Proving Temple's hypothesis for ¹Σ⁺, ³Σ⁺ and ³Π in two electrons on charges 5/4 and 1 at R = 2 bohr

Two electrons move in the continuum around fixed point charges: X(1) and X(2) are a distance R apart, where R = 2. In atomic units Ĥ = h₁ + h₂ + 1/r₁₂, with h = −∇²/2 − (5/4)/r_X(1) − 1/r_X(2). Energies omit the Coulomb energy among the centres, (5/4)/2 = 0.625. The point group is C∞v, of whose rotations about the z axis only multiples of 45° are used to sort the states. In each of the sectors ¹Σ⁺ (totally symmetric), ³Σ⁺ and ³Π (transforming like x), the levels are E₀ ≤ E₁ ≤ …, with each multiplet counted once. How much repulsion must a bound on E₁ keep for Temple's inequality to bound E₀?

Bounds are rounded outwards (lower ones and ρ down, upper ones up). Gaps and widths come from the printed numbers, and the gaps are rounded up.

For a normalized ψ of K symmetrized correlated Gaussians, λ = ⟨Ĥ⟩ is an upper bound and r = (Ĥ − λ)ψ is the residual. If λ < ρ ≤ E₁, then (Ĥ − E₀)(Ĥ − ρ) ≥ 0, which gives Temple's E₀ ≥ λ − ‖r‖²/(ρ − λ). Even with half its kinetic energy, h is certified to stay above −2.2. So with T the electrons' kinetic energy and any s > 0, Ĥ + c ≥ (T + s)/2 for c = 4.4 + s/2. Dividing the product by Ĥ + c discounts the residual's short wavelengths, and gives the weighted bound E₀ ≥ λ − μ(ρ + c)/(ρ − λ) for a certified μ ≥ 2⟨r|(T + s)⁻¹|r⟩. Both norms are rounded up far enough to cover the rounding of λ.

The states of h below −0.123 are counted by the eigenvalues above 1 of its Birman–Schwinger kernel. Expanding that in 1300 Sturmians, with a bound on the rest, shows that eigenvalue number 31 is at most 0.942, so there are only 30: 10×σ + 6×π + 3×δ + φ. Gaussian orbitals |i⟩ approximate those, and 2×π + 3×σ more, marked °, allow for correlation. Bounds on their residuals prove h ≥ Σ eᵢ|i⟩⟨i| − 0.123(1 − P), where P projects on all 37. These are the main ones used below, with their radius about the centre of charge, their mean inverse distance from each kind of centre (which shows where they sit) and their e:

orbital | √⟨r²⟩ | ⟨1/r_X(1)⟩ | ⟨1/r_X(2)⟩ | e
1σ | 1.43 | 1.11 | 0.72 | −1.3472
2σ | 1.99 | 0.72 | 0.91 | −0.8509
1π | 2.94 | 0.43 | 0.40 | −0.5299
3σ | 4.07 | 0.37 | 0.31 | −0.4453
4σ | 5.3 | 0.27 | 0.30 | −0.3222
5σ | 4.5 | 0.29 | 0.30 | −0.3037
2π | 4.9 | 0.26 | 0.26 | −0.2879
3π | 6.7 | 0.21 | 0.20 | −0.2503
6σ | 8.1 | 0.18 | 0.17 | −0.2208
4π | 9.8 | 0.14 | 0.14 | −0.1607
5π | 8.3 | 0.14 | 0.14 | −0.1603
6π | 12 | 0.12 | 0.12 | −0.1451
12σ° | 4.2 | 0.89 | 0.73 | −0.0178

Without repulsion a configuration has its bare energy, the sum of its e. A state with an electron outside P is only known to lie above −1.3472 − 0.123 = −1.4702, a ceiling on every bound from these orbitals. Bazley's projection restores part of the repulsion: by Cauchy–Schwarz, 1/r₁₂ is at least the operator that is (Q r₁₂ Q)⁻¹ on a set Q of configurations and 0 elsewhere, so that replacement lowers every level. A bound is set either by an eigenvalue of the matrix inside Q or by something left outside. Q starts from the lowest two configurations. Each later step adds the lowest one outside if that holds the bound down, and otherwise the one that gains most at that step. The first few give a certificate: with their bare energies D on a diagonal and a rounded matrix M ≥ Q r₁₂ Q, completing squares in D + M⁻¹ − x leaves as many negative ones as there are eigenvalues below x. That is done with the exact M⁻¹ and shown rounded, without terms under 0.0005, and rounding M and x can leave it a little below the table's row for the same configurations. The conclusions use each table's last row, and not these short certificates. Each table also shows how far below λ the two bounds on E₀ fall with that ρ, rounded up.

¹Σ⁺ has 13·14/2 (σ⊗σ) + 8·9/2 (π⊗π) + 3·4/2 (δ⊗δ) + 1·2/2 (φ⊗φ) = 134 configurations. With K = 256 (43 s), λ = −2.06315239, ‖r‖² = 0.0105, s = 1, c = 4.9 and μ = 6.48×10⁻⁷.

added to Q | its bare energy | ρ set by | ρ | ρ − λ | Temple gap | weighted gap
nothing |  | 1σ 2σ | −2.199 | −0.13584761 | no bound | no bound
(1σ)² | −1.3472 − 1.3472 = −2.6944 | Q's matrix | −2.138 | −0.07484761 | no bound | no bound
1σ 2σ | −1.3472 − 0.8509 = −2.1981 | 1σ 3σ | −1.793 | 0.27015239 | 0.0389 | 0.00000746
1σ 3σ | −1.3472 − 0.4453 = −1.7925 | (2σ)² | −1.702 | 0.36115239 | 0.0291 | 0.00000574
(2σ)² | −0.8509 − 0.8509 = −1.7018 | 1σ 4σ | −1.670 | 0.39315239 | 0.0268 | 0.00000533
1σ 4σ | −1.3472 − 0.3222 = −1.6694 | Q's matrix | −1.655 | 0.40815239 | 0.0258 | 0.00000516
1σ 12σ° | −1.3472 − 0.0178 = −1.3650 | 1σ 5σ | −1.651 | 0.41215239 | 0.0255 | 0.00000511
all 134 |  | Q's matrix | −1.626 | 0.43715239 | 0.0241 | 0.00000486

In this order it takes two configurations to lift ρ above λ. For the first three, with x = −1.654:

rows of M | rows of M⁻¹, to four decimals | diagonal of D + M⁻¹ − x
1.796  −0.216  −0.454 | 0.5808  0.0626  0.0653 | −0.4596
−0.216  1.891  0.109 | 0.0626  0.5364  −0.0076 | −0.0077
−0.454  0.109  3.934 | 0.0653  −0.0076  0.2619 | 0.1234

The quadratic form is about −0.460(v₁ − 0.136v₂ − 0.142v₃)² + 0.133(v₃ + 0.009v₂)² + 0.0008v₂². Outside Q nothing is below (2σ)² at −1.7018, so E₁ ≥ −1.7018.

³Σ⁺ has 13·12/2 (σ⊗σ) + 8·7/2 (π⊗π) + 3·2/2 (δ⊗δ) = 109 configurations. With K = 256 (43 s), λ = −1.7930373, ‖r‖² = 0.00990, s = 1, c = 4.9 and μ = 1.04×10⁻⁶.

added to Q | its bare energy | ρ set by | ρ | ρ − λ | Temple gap | weighted gap
nothing |  | 1σ 3σ | −1.793 | 0.0000373 | 266 | 0.0866295
1σ 2σ | −1.3472 − 0.8509 = −2.1981 | 1σ 3σ | −1.793 | 0.0000373 | 266 | 0.0866295
1σ 3σ | −1.3472 − 0.4453 = −1.7925 | 1σ 4σ | −1.670 | 0.1230373 | 0.0805 | 0.0000274
1σ 4σ | −1.3472 − 0.3222 = −1.6694 | 1σ 5σ | −1.651 | 0.1420373 | 0.0698 | 0.0000238
1σ 5σ | −1.3472 − 0.3037 = −1.6509 | 1σ 6σ | −1.568 | 0.2250373 | 0.0440 | 0.0000154
1σ 6σ | −1.3472 − 0.2208 = −1.5680 | Q's matrix | −1.546 | 0.2470373 | 0.0401 | 0.0000142
2σ 4σ | −0.8509 − 0.3222 = −1.1731 | Q's matrix | −1.544 | 0.2490373 | 0.0398 | 0.0000141
all 109 |  | Q's matrix | −1.539 | 0.2540373 | 0.0390 | 0.0000138

Dropping the repulsion already gives ρ > λ. For the first three, with x = −1.545:

rows of M | rows of M⁻¹, to four decimals | diagonal of D + M⁻¹ − x
2.69  −0.07  −0.44 | 0.3771  0.0052  0.0318 | −0.2760
−0.07  4.02  0.17 | 0.0052  0.2492  −0.0077 | 0.0017
−0.44  0.17  5.19 | 0.0318  −0.0077  0.1956 | 0.0712

The quadratic form is about −0.276(v₁ − 0.019v₂ − 0.115v₃)² + 0.0749(v₃ − 0.095v₂)² + 0.0011v₂². Outside Q nothing is below 1σ 5σ at −1.6509, so E₁ ≥ −1.6509.

³Π has 13·8 (σ⊗π) + 8·3 (π⊗δ) + 3·1 (δ⊗φ) = 131 configurations. With K = 256 (58 s), λ = −1.548886, ‖r‖² = 0.0125, s = 1, c = 4.9 and μ = 3.61×10⁻⁶. This ψ also reaches ³Φ, which Bazley's bound puts above −1.4702.

added to Q | its bare energy | ρ set by | ρ | ρ − λ | Temple gap | weighted gap
nothing |  | 1σ 2π | −1.636 | −0.087114 | no bound | no bound
1σ 1π | −1.3472 − 0.5299 = −1.8771 | 1σ 3π | −1.598 | −0.049114 | no bound | no bound
1σ 2π | −1.3472 − 0.2879 = −1.6351 | Q's matrix | −1.562 | −0.013114 | no bound | no bound
1σ 3π | −1.3472 − 0.2503 = −1.5975 | 1σ 4π | −1.508 | 0.040886 | 0.306 | 0.000300
1σ 4π | −1.3472 − 0.1607 = −1.5079 | 1σ 5π | −1.508 | 0.040886 | 0.306 | 0.000300
1σ 5π | −1.3472 − 0.1603 = −1.5075 | 1σ 6π | −1.493 | 0.055886 | 0.224 | 0.000221
1σ 6π | −1.3472 − 0.1451 = −1.4923 | ceiling | −1.471 | 0.077886 | 0.161 | 0.000159

In this order it takes three configurations to lift ρ above λ. For the first three, with x = −1.427:

rows of M | rows of M⁻¹, to four decimals | diagonal of D + M⁻¹ − x
3.18  −0.12  −0.78 | 0.3243  0.0073  0.0391 | −0.1258
−0.12  4.75  0.11 | 0.0073  0.2108  −0.0027 | 0.0027
−0.78  0.11  6.45 | 0.0391  −0.0027  0.1598 | −0.0107

The quadratic form is about −0.126(v₁ − 0.058v₂ − 0.311v₃)² + 0.0031(v₂ − 0.145v₃)² + 0.0014v₃². Outside Q nothing is below 1σ 4π at −1.5079, so E₁ ≥ −1.5079.

Below, E₀ is enclosed by λ and the smallest gap. Separate Ritz calculations bound E₁ from above. The width of E₀'s enclosure is given relative to the ionization energy (the ion's ground energy, from a separate trial function, less this level's upper bound: −1.347 + 2.063 = 0.716 for ¹Σ⁺, −1.347 + 1.793 = 0.446 for ³Σ⁺, −1.347 + 1.548 = 0.201 for ³Π).

sector | leading configurations of E₀ → E₁ (uncertified) | E₀ | width | E₁ | E₁ − E₀
¹Σ⁺ | (1σ)² (90%) → 1σ 2σ (67%) | [−2.06315725, −2.06315239] | 0.00068% | [−1.626, −1.603] | [0.437, 0.461]
³Σ⁺ | 1σ 2σ (96%) → 1σ 3σ (84%) | [−1.7930511, −1.7930373] | 0.0031% | [−1.539, −1.535] | [0.254, 0.259]
³Π | 1σ 1π (83%) → not identified | [−1.549045, −1.548886] | 0.079% | [−1.471, −1.436] | [0.077, 0.114]

The second Ritz value of ψ's Gaussians, −1.533 in ³Σ⁺ and −1.433 in ³Π, is above E₁ and would be a false ρ. The lowest triplet is ³Σ⁺, as the same methods give ³Π ≥ −1.549045 and at least −1.4702 in every other sector.